One electron in LiHe₄¹⁰⁺, with neighbouring nuclei 0.5 bohr apart

Nuclei of charges 2, 2, 3, 2 and 2 are fixed in that order on a line, 0.5 bohr apart. In atomic units and in the continuum, an electron has h = −∇²/2 − Σ Zₖ/rₖ. Bound its lowest level E.

Final and intermediate bounds are rounded outwards (lower ones down, upper ones up), with their coefficients and those of P rounded in the safe direction. Gaps come from the printed bounds.

1. The united atom. With kinetic shares 2/11, 2/11, 3/11, 2/11, 2/11, h is an average of atoms of charge 11, so E ≥ −11²/2 = −60.5.

2. One function on each nucleus. With K = (κ² − ∇²)/2, each 1/rₖ is K/κ on e^(−κrₖ) and at most K/(2κ) on its K-orthogonal complement (Coulomb Sturmians). In K's inner product their normalized overlap is S = (1 + κd)e^(−κd) at distance d. So h's nth level is at least −κ²/2 if Σ Zₖ + λₙ ≤ 2κ, where λₙ is the nth largest eigenvalue of SₖₗZₗ.
At κ = 7.11, S is at most 0.1302 (d = 0.5), 0.0067 (d = 1), 0.0003 (d = 1.5) and 0.0001 (d = 2), and λ₁ is at most the largest row sum with the weights 0.095, 0.35, 1, 0.35, 0.095:
nuclei 1 and 5: 2 + (0.7·0.1302 + 3·0.0067 + 0.7·0.0003 + 0.19·0.0001)/0.095 ≤ 3.174
nuclei 2 and 4: 2 + (3.19·0.1302 + 0.7·0.0067 + 0.19·0.0003)/0.35 ≤ 3.201
nucleus 3: 3 + 1.4·0.1302 + 0.38·0.0067 ≤ 3.185
As 11 + 3.201 ≤ 2·7.11, E ≥ −7.11²/2 ≥ −25.28.

3. Sharing between pairs of nuclei. Take a charge 3/2 from each end of 1–3, 3–5, a charge 1/2 from each end of 1–4, 2–5 and a charge 3/2 from each end of 2–4, and share the kinetic energy in proportion to charge. That makes h an average of diatomics h′ with charges 11/2 and 11/2. Let R be a diatomic's length, and r₁ and r₂ the distances to its ends. Put ξ = (r₁ + r₂)/R, η = (r₂ − r₁)/R, x = η² and ψ = (ξ + c)^σ·e^(−pξ)P(x), with σ = 11R/(2p) − 1. Then h′ψ/ψ + 2p²/R² = (GP/P − f)/(2r₁r₂), where y = 1/(ξ + c),
f = σ[2pc + σ + 1 − 2(p(c² − 1) + cσ)y + (σ − 1)(c² − 1)y²] and GP = (1 − x)(p²P − 2P′ − 4xP″) + 4xP′.
By Barta's inequality, P > 0 and GP ≥ P·max f prove that h′ is at least −2p²/R². P comes from the power series, and a polynomial is nonnegative on [0, 1] if its coefficients' running sums are.
R = 1, p = 3.28: σ = 11/6.56 − 1 ≈ 0.67683, and c = 0.9 gives f ≤ 5.131 + 0.020y + 0.042y² ≤ 5.154 for 0 < y ≤ 1/1.9. P = 1 + 2.8x + 1.8x² + 0.5x³ has GP − 5.154P = 0.0044 + 0.13392x + 0.9644x² + 4.43708x³ − 5.3792x⁴, with running sums 0.0044, 0.13832, 1.10272, 5.5398, 0.1606. So h′ ≥ −2·3.28²/1² ≥ −21.52.
R = 1.5, p = 4.62: σ = 16.5/9.24 − 1 ≈ 0.78571, and c = 0.9 gives f ≤ 7.938 + 0.269y + 0.032y² ≤ 8.089 for 0 < y ≤ 1/1.9. P = 1 + 6.62x + 8.84x² + 5.09x³ + 1.65x⁴ + 0.35x⁵ has GP − 8.089P = 0.0154 + 0.046348x − 0.022192x² + 0.16549x³ + 0.528414x⁴ + 7.92113x⁵ − 7.47054x⁶, with running sums 0.0154, 0.061748, 0.039556, 0.205046, 0.73346, 8.65459, 1.18405. So h′ ≥ −2·4.62²/1.5² ≥ −18.98.
R = 1, p = 3.28: σ = 11/6.56 − 1 ≈ 0.67683, and c = 0.9 gives f ≤ 5.131 + 0.020y + 0.042y² ≤ 5.154 for 0 < y ≤ 1/1.9. P = 1 + 2.8x + 1.8x² + 0.5x³ has GP − 5.154P = 0.0044 + 0.13392x + 0.9644x² + 4.43708x³ − 5.3792x⁴, with running sums 0.0044, 0.13832, 1.10272, 5.5398, 0.1606. So h′ ≥ −2·3.28²/1² ≥ −21.52.
Hence E ≥ −(6/11)·21.52 − (2/11)·18.98 − (3/11)·21.52 = −5791/275 ≥ −21.06.

4. A trial state. Put (2 + s)e^(−s) at nucleus 3, with s = 4.8r. Its kinetic energy is (7/26)·4.8², and its potential is 4.8·v(s), with v = 1/s − (1/s + 33/26 + 7s/13 + s²/13)e^(−2s).
Charge 3 at the centre: v = 19/26.
Charge 4 at distance 0.5: s = 2.4 and v ≥ 0.38851.
Charge 4 at distance 1: s = 4.8 and v ≥ 0.20793.
So E ≤ (7/26)·4.8² − 4.8·(3·(19/26) + 4·0.38851 + 4·0.20793) ≤ −15.77.

Result: −21.06 ≤ E ≤ −15.77. Relative to the trial state's total binding, 15.77, the gaps are 284% (united atom), 60.3% (Sturmians) and 33.5% (pairs of nuclei). A Gaussian basis gives −16.26 (uncertified), 4.8 above the lower bound and 0.49 below the upper. The nuclei repel by 20/0.5 + 16 + 8/1.5 + 4/2 ≥ 63.33, so the total is at least 42.27, above the −9/2 of separated nuclei.

Second case. Nuclei of charges 2, 2, 3, 2 and 2 are fixed in that order on a line, 1.2 bohr apart.

1. The united atom. As in the last case.

2. One function on each nucleus.
At κ = 7.01, S is at most 0.0021 (d = 1.2), 0.0001 (d = 2.4), 0.0001 (d = 3.6) and 0.0001 (d = 4.8), and λ₁ is at most the largest row sum with the weights 0.01, 0.01, 1, 0.01, 0.01:
nuclei 1 and 5: 2 + (0.02·0.0021 + 3·0.0001 + 0.02·0.0001 + 0.02·0.0001)/0.01 ≤ 2.035
nuclei 2 and 4: 2 + (3.02·0.0021 + 0.02·0.0001 + 0.02·0.0001)/0.01 ≤ 2.635
nucleus 3: 3 + 0.04·0.0021 + 0.04·0.0001 ≤ 3.001
As 11 + 3.001 ≤ 2·7.01, E ≥ −7.01²/2 ≥ −24.571.

3. A ball around each nucleus. For any vector field F, −∇² ≥ div F − F². Take F outward, of size Z(1 − x²) with x = r/a, in disjoint balls of radius a, and zero outside. In a ball that leaves the potential −W, with W ≤ Z²(1 − x²)²/2 + 2Zx/a + Σ Zₖ/(dₖ − ax), summed over the other nuclei at distances dₖ. That sum is convex, so it lies below its chord. The resulting quartic is convex for x ≥ 0.6, and below that x² − x⁴/2 ≥ 0.82x². Outside the balls the attraction is harmonic, so it peaks on a surface, where it's below W. Hence E ≥ −max W.
Nuclei 1 and 5, a = 0.54: the chord runs from 2/1.2 + 3/2.4 + 2/3.6 + 2/4.8 ≤ 3.889 to 2/0.66 + 3/1.86 + 2/3.06 + 2/4.26 ≤ 5.767, so
W ≤ 5.889 + 9.286x − 4x² + 2x⁴ ≤ max(5.889 + 0.6·9.286 − 0.36·3.28, 13.175) = 13.175.
Nuclei 2 and 4, a = 0.54: the chord runs from 5/1.2 + 2/2.4 + 2/3.6 ≤ 5.556 to 5/0.66 + 2/1.86 + 2/3.06 ≤ 9.305, so
W ≤ 7.556 + 11.16x − 4x² + 2x⁴ ≤ max(7.556 + 0.6·11.16 − 0.36·3.28, 16.716) = 16.716.
Nucleus 3, a = 0.66: the chord runs from 4/1.2 + 4/2.4 = 5 to 4/0.54 + 4/1.74 ≤ 9.707, so
W ≤ 9.5 + 13.80x − 9x² + 9x⁴/2 ≤ max(9.5 + 0.6·13.80 − 0.36·7.38, 18.8) = 18.8.
So E ≥ −18.8.

4. A trial state. Put e^(−s) at nucleus 3, with s = 3r. Its kinetic energy is (1/2)·3², and its potential is 3·v(s), with v = 1/s − (1/s + 1)e^(−2s).
Charge 3 at the centre: v = 1.
Charge 4 at distance 1.2: s = 3.6 and v ≥ 0.27682.
Charge 4 at distance 2.4: s = 7.2 and v ≥ 0.13888.
So E ≤ (1/2)·3² − 3·(3 + 4·0.27682 + 4·0.13888) ≤ −9.488.

Result: −18.8 ≤ E ≤ −9.488. Relative to the trial state's total binding, 9.488, the gaps are 538% (united atom), 159% (Sturmians) and 98.1% (balls). The nuclei repel by 20/1.2 + 16/2.4 + 8/3.6 + 4/4.8 ≥ 26.388, so the total is at least 7.588, above the −9/2 of separated nuclei.

Third case. Nuclei of charges 2, 2, 3, 2 and 2 are fixed in that order on a line, 2 bohr apart.

1. The united atom. As in the last case.

2. A ball around each nucleus.
Nuclei 1 and 5, a = 0.9: the chord runs from 2/2 + 3/4 + 2/6 + 2/8 ≤ 2.334 to 2/1.1 + 3/3.1 + 2/5.1 + 2/7.1 ≤ 3.460, so
W ≤ 4.334 + 5.571x − 4x² + 2x⁴ ≤ max(4.334 + 0.6·5.571 − 0.36·3.28, 7.905) = 7.905.
Nuclei 2 and 4, a = 0.9: the chord runs from 5/2 + 2/4 + 2/6 ≤ 3.334 to 5/1.1 + 2/3.1 + 2/5.1 ≤ 5.583, so
W ≤ 5.334 + 6.694x − 4x² + 2x⁴ ≤ max(5.334 + 0.6·6.694 − 0.36·3.28, 10.028) = 10.028.
Nucleus 3, a = 1.1: the chord runs from 4/2 + 4/4 = 3 to 4/0.9 + 4/2.9 ≤ 5.824, so
W ≤ 7.5 + 8.279x − 9x² + 9x⁴/2 ≤ max(7.5 + 8.279²/(4·7.38), 11.279) = 11.279.
So E ≥ −11.279.

3. A trial state. Put e^(−s) at nucleus 3, with s = 3r. Its kinetic energy is (1/2)·3², and its potential is 3·v(s), with v = 1/s − (1/s + 1)e^(−2s).
Charge 3 at the centre: v = 1.
Charge 4 at distance 2: s = 6 and v ≥ 0.16665.
Charge 4 at distance 4: s = 12 and v ≥ 0.083333.
So E ≤ (1/2)·3² − 3·(3 + 4·0.16665 + 4·0.083333) ≤ −7.499.

Result: −11.279 ≤ E ≤ −7.499. Relative to the trial state's total binding, 7.499, the gaps are 707% (united atom) and 50.4% (balls). The nuclei repel by 20/2 + 16/4 + 8/6 + 4/8 ≥ 15.833, so the total is at least 4.554, above the −9/2 of separated nuclei.